Bound states of a waveguide link with two leads

· · · A · ·
· ← B C · ·
· · D E F ·
G H I · J K
· L · · · ↓

The lettered columns are 1, 1, 3, 3, 3 and 1 wide, and the rows, from the top, 1, 2, 2, 2 and 1 high. Each arrow continues its row or column to infinity. With hard walls, bound the eigenvalues λₙ of −∇² below the continuum.

Bounds are rounded outwards (lower ones down, upper ones up). Gaps and binding energies come from the printed numbers.

The leads are 1 and 2 wide, so the continuum's edge is π²/4 = 2.467401. Cutting off the leads and separating these pieces, with Neumann conditions on all sides that aren't entirely wall, can only lower any level that lies below the edge:

piece | size | hard on | levels/π²
ACE | 3×5 | bottom, top | 0 + (1/5)² = 1/25; (1/3)² + (1/5)² = 34/225; 0 + (2/5)² = 4/25; too high: (1/3)² + (2/5)² = 61/225
BDI | 3×6 | bottom, top | 0 + (1/6)² = 1/36; 0 + (1/3)² = 1/9; (1/3)² + (1/6)² = 5/36; (1/3)² + (1/3)² = 2/9; too high: 0 + (1/2)² = 1/4
FJ | 3×4 | bottom, top | 0 + (1/4)² = 1/16; (1/3)² + (1/4)² = 25/144; too high: 0 + (1/2)² = 1/4
GH | 2×2 | left, top | (1/4)² + (1/4)² = 1/8; too high: (1/4)² + (3/4)² = 5/8
K | 1×2 | right, top | too high: (1/2)² + (1/4)² = 5/16
L | 1×1 | left, right, bottom | too high: 1 + (1/2)² = 5/4

With ten values below 1/4, at most ten levels lie there. Hard walls around ACE (3×5, with 34/225), BDI (3×6, with 5/36 and 2/9) and FJ (3×4, with 25/144) prove at least four.

Cut each lead off. A hard wall at the cut raises the levels. A Robin wall with the coefficient κ = √(t − ε), where t is that lead's threshold, can only lower any level that lies below the energy ε. With ε at the edge, finite elements (Lehmann–Goerisch from below, Ritz from above) bracket the count:

lead kept, in widths | Robin levels ≥ | hard levels ≤ | count | time
0 | 0.7017, 1.256, 1.466, 1.717, 2.194, 2.375, 2.851 | 0.7291, 1.297, 1.470, 1.862, 2.207, 2.675 | 5 to 6 | 0.9 s
1/2 | 0.7166, 1.278, 1.466, 1.779, 2.198, 2.405, 2.850 | 0.7183, 1.282, 1.468, 1.806, 2.203, 2.529 | 5 to 6 | 0.9 s
3/2 | 0.7174, 1.280, 1.466, 1.791, 2.200, 2.419, 2.707 | 0.7175, 1.281, 1.467, 1.793, 2.201, 2.459, 2.853 | 6 | 1.0 s

Putting ε at each level gives the lower bounds below, and trial tails that decay at the rate κ give the upper ones. Binding is the edge minus the upper bound.

n | widest lead's κ | lower | upper | binding/edge | gap/binding
1 | 1.322 | 0.717458 | 0.717464 | 70.9% | 0.00034%
2 | 1.089 | 1.28016 | 1.28019 | 48.1% | 0.0025%
3 | 1 | 1.46694 | 1.46697 | 40.5% | 0.0030%
4 | 0.8215 | 1.79226 | 1.79229 | 27.4% | 0.0044%
5 | 0.5164 | 2.20050 | 2.20057 | 10.8% | 0.026%
6 | 0.1887 | 2.43169 | 2.43175 | 1.44% | 0.17%

So exactly six levels lie below the edge. The maps give the trial probabilities in percent (uncertified), with the sign of ψ, or ± where both signs matter.

n = 1, with under 1% in the leads:
 ·  ·  ·  1  ·  ·
 ·  · 21 25  ·  ·
 ·  · 30 20 <1  ·
<1 <1  3  · <1 <1
 · <1  ·  ·  ·  ·

n = 2, with under 1% in the leads:
  ·   ·   ·  −2   ·   ·
  ·   ·  +7 −26   ·   ·
  ·   · +28 −15  −5   ·
 <1  <1 +14   ·  −3  <1
  ·  <1   ·   ·   ·   ·

n = 3, with under 1% in the leads:
  ·   ·   ·  <1   ·   ·
  ·   ·  ±1  −4   ·   ·
  ·   ·  +2  ±2 +44   ·
 <1  <1  +3   · +43  +1
  ·  <1   ·   ·   ·   ·

n = 4, with 2% in the leads:
  ·   ·   ·  <1   ·   ·
  ·   · −33  ±4   ·   ·
  ·   · ±14  +7  ±1   ·
 <1  +3 +34   ·  −2  <1
  ·  <1   ·   ·   ·   ·

n = 5, with under 1% in the leads:
  ·   ·   · +10   ·   ·
  ·   ·  +3 +35   ·   ·
  ·   ·  ±7 −31  ±2   ·
 <1  +2  +7   ·  +3  <1
  ·  <1   ·   ·   ·   ·

n = 6, with 33% in the leads:
  ·   ·   ·  <1   ·   ·
  ·   · ±20  ±6   ·   ·
  ·   ·  ±8 ±18  ±5   ·
 <1  +1  +2   ·  −6  −1
  ·  <1   ·   ·   ·   ·